Solvable potentials from below for a Hulthén potential with exponential terms

(a) A particle in three dimensions has H = −∇² + V with V = −6/(e^r − 1) − 2e^(−r) (ħ²/2m = 1). E₀ < E₁ < … are its levels among s states. Bound the first levels from below, each by its own solvable potential, and enclose the spacing E₁ − E₀.
(b) As in (a), with V = −16/(e^r − 1) − 2e^(−r).

Bounds are rounded outwards (lower ones down, upper ones up). Percentages and bounds on E₁ − E₀ come from the rounded numbers as printed.

(a) On u = rψ, with u(0) = 0, H acts as −u″ + Vu. Put z = 1 − e^(−r) ∈ (0, 1), so that z′ = 1 − z and V = −6/z + 4 + 2z.

By the min–max principle, V ≥ V₀ + C everywhere puts each level at least C above the matching level of V₀. The best V₀ can differ for each n.

Level n = 0. The Hulthén potential V₀ = −31/(5z) has levels eₙ = −(31/5 + (n + 1)²)²/(2n + 2)² while (n + 1)² < 31/5, and a continuum from −31/5. Since
  z(V − V₀ − 21/4) = 1/5 − 5z/4 + 2z² = 2(z − 5/16)² + 3/640 ≥ 0
min–max gives E₀ ≥ −324/25 + 21/4 = −771/100.

Level n = 1. The Hulthén potential V₀ = −7/z has levels eₙ = −(7 + (n + 1)²)²/(2n + 2)² while (n + 1)² < 7, and a continuum from −7. Since
  z(V − V₀ − 109/16) = 1 − 45z/16 + 2z² = 2(z − 45/64)² + 23/2048 ≥ 0
min–max gives E₁ ≥ −121/16 + 109/16 = −3/4.

Upper bounds. The eigenvalues of H on any two-dimensional subspace, its Ritz values, lie above E₀ and E₁ in turn. Take φ = z e^(−2r/3) and the orthogonal χ = (z − 9/13)φ. Matrix elements are taken as (g, Hh) = ∫(g′h′ + Vgh). Averaging over the normalized φ², ⟨zⁿ⁺¹⟩/⟨zⁿ⟩ = 3(n + 3)/(3n + 13), so ⟨1/z²⟩ = 35/9, ⟨1/z⟩ = 5/3, ⟨z⟩ = 9/13, ⟨z²⟩ = 27/52 and ⟨z³⟩ = 405/988. Then
  (φ, Hφ) = ⟨1/z² − 28/(3z) + 61/9 + 2z⟩ = 35/9 − 140/9 + 61/9 + 18/13 = −410/117
  (φ, Hχ) = ⟨−9/(13z²) + 110/(13z) − 217/13 + 826z/117 + 2z²⟩ = −35/13 + 550/39 − 217/13 + 826/169 + 27/26 = 653/1014
  (χ, Hχ) = ⟨81/(169z²) − 1224/(169z) + 4033/169 − 13892z/507 + 976z²/117 + 2z³⟩ = 315/169 − 2040/169 + 4033/169 − 41676/2197 + 732/169 + 405/494 = −13483/83486
  ‖χ‖² = ⟨81/169 − 18z/13 + z²⟩ = 81/169 − 162/169 + 27/52 = 27/676
The Ritz values solve (E + 410/117)(E + 26966/6669) = 426409/41067, so E₀ ≤ −1936/513 − √((1798/6669)² + 426409/41067) < −7.00 and E₁ ≤ −1936/513 + √((1798/6669)² + 426409/41067) < −0.54.

So −7.71 ≤ E₀ ≤ −7.00 and −0.75 ≤ E₁ ≤ −0.54, which gives 6.25 ≤ E₁ − E₀ ≤ 7.17. Numerically (not certified) the levels are −7.510 and −0.545, so the lower bounds −7.71 and −0.75 miss by 2.9% and 2.9% of the first spacing.

(b) Put z = 1 − e^(−r) ∈ (0, 1), so that z′ = 1 − z and V = −16/z + 14 + 2z.

Level n = 0. The Hulthén potential V₀ = −401/(25z) has levels eₙ = −(401/25 + (n + 1)²)²/(2n + 2)² while (n + 1)² < 401/25, and a continuum from −401/25. Since
  z(V − V₀ − 364/25) = 1/25 − 14z/25 + 2z² = 2(z − 7/50)² + 1/1250 ≥ 0
min–max gives E₀ ≥ −45369/625 + 364/25 = −36269/625.

Level n = 1. The Hulthén potential V₀ = −49/(3z) has levels eₙ = −(49/3 + (n + 1)²)²/(2n + 2)² while (n + 1)² < 49/3, and a continuum from −49/3. Since
  z(V − V₀ − 125/8) = 1/3 − 13z/8 + 2z² = 2(z − 13/32)² + 5/1536 ≥ 0
min–max gives E₁ ≥ −3721/144 + 125/8 = −1471/144.

Level n = 2. The Hulthén potential V₀ = −17/z has levels eₙ = −(17 + (n + 1)²)²/(2n + 2)² while (n + 1)² < 17, and a continuum from −17. Since
  z(V − V₀ − 84/5) = 1 − 14z/5 + 2z² = 2(z − 7/10)² + 1/50 ≥ 0
min–max gives E₂ ≥ −169/9 + 84/5 = −89/45.

Upper bounds. Take φ = z e^(−3r) and the orthogonal χ = (z − 1/3)φ. Averaging over the normalized φ², ⟨zⁿ⁺¹⟩/⟨zⁿ⟩ = (n + 3)/(n + 9), so ⟨1/z²⟩ = 28, ⟨1/z⟩ = 4, ⟨z⟩ = 1/3, ⟨z²⟩ = 2/15 and ⟨z³⟩ = 2/33. Then
  (φ, Hφ) = ⟨1/z² − 24/z + 30 + 2z⟩ = 28 − 96 + 30 + 2/3 = −112/3
  (φ, Hχ) = ⟨−1/(3z²) + 10/z − 39 + 100z/3 + 2z²⟩ = −28/3 + 40 − 39 + 100/9 + 4/15 = 137/45
  (χ, Hχ) = ⟨1/(9z²) − 4/z + 80/3 − 526z/9 + 113z²/3 + 2z³⟩ = 28/9 − 16 + 80/3 − 526/27 + 226/45 + 4/33 = −832/1485
  ‖χ‖² = ⟨1/9 − 2z/3 + z²⟩ = 1/9 − 2/9 + 2/15 = 1/45
The Ritz values solve (E + 112/3)(E + 832/33) = 18769/45, so E₀ ≤ −344/11 − √((200/33)² + 18769/45) < −52.57 and E₁ ≤ −344/11 + √((200/33)² + 18769/45) < −9.96.

So −58.04 ≤ E₀ ≤ −52.57 and −10.22 ≤ E₁ ≤ −9.96, which gives 42.35 ≤ E₁ − E₀ ≤ 48.08. Numerically (not certified) the levels are −57.917, −9.976 and −1.741, so the lower bounds −58.04, −10.22 and −1.98 miss by 0.26%, 0.51% and 0.50% of the first spacing.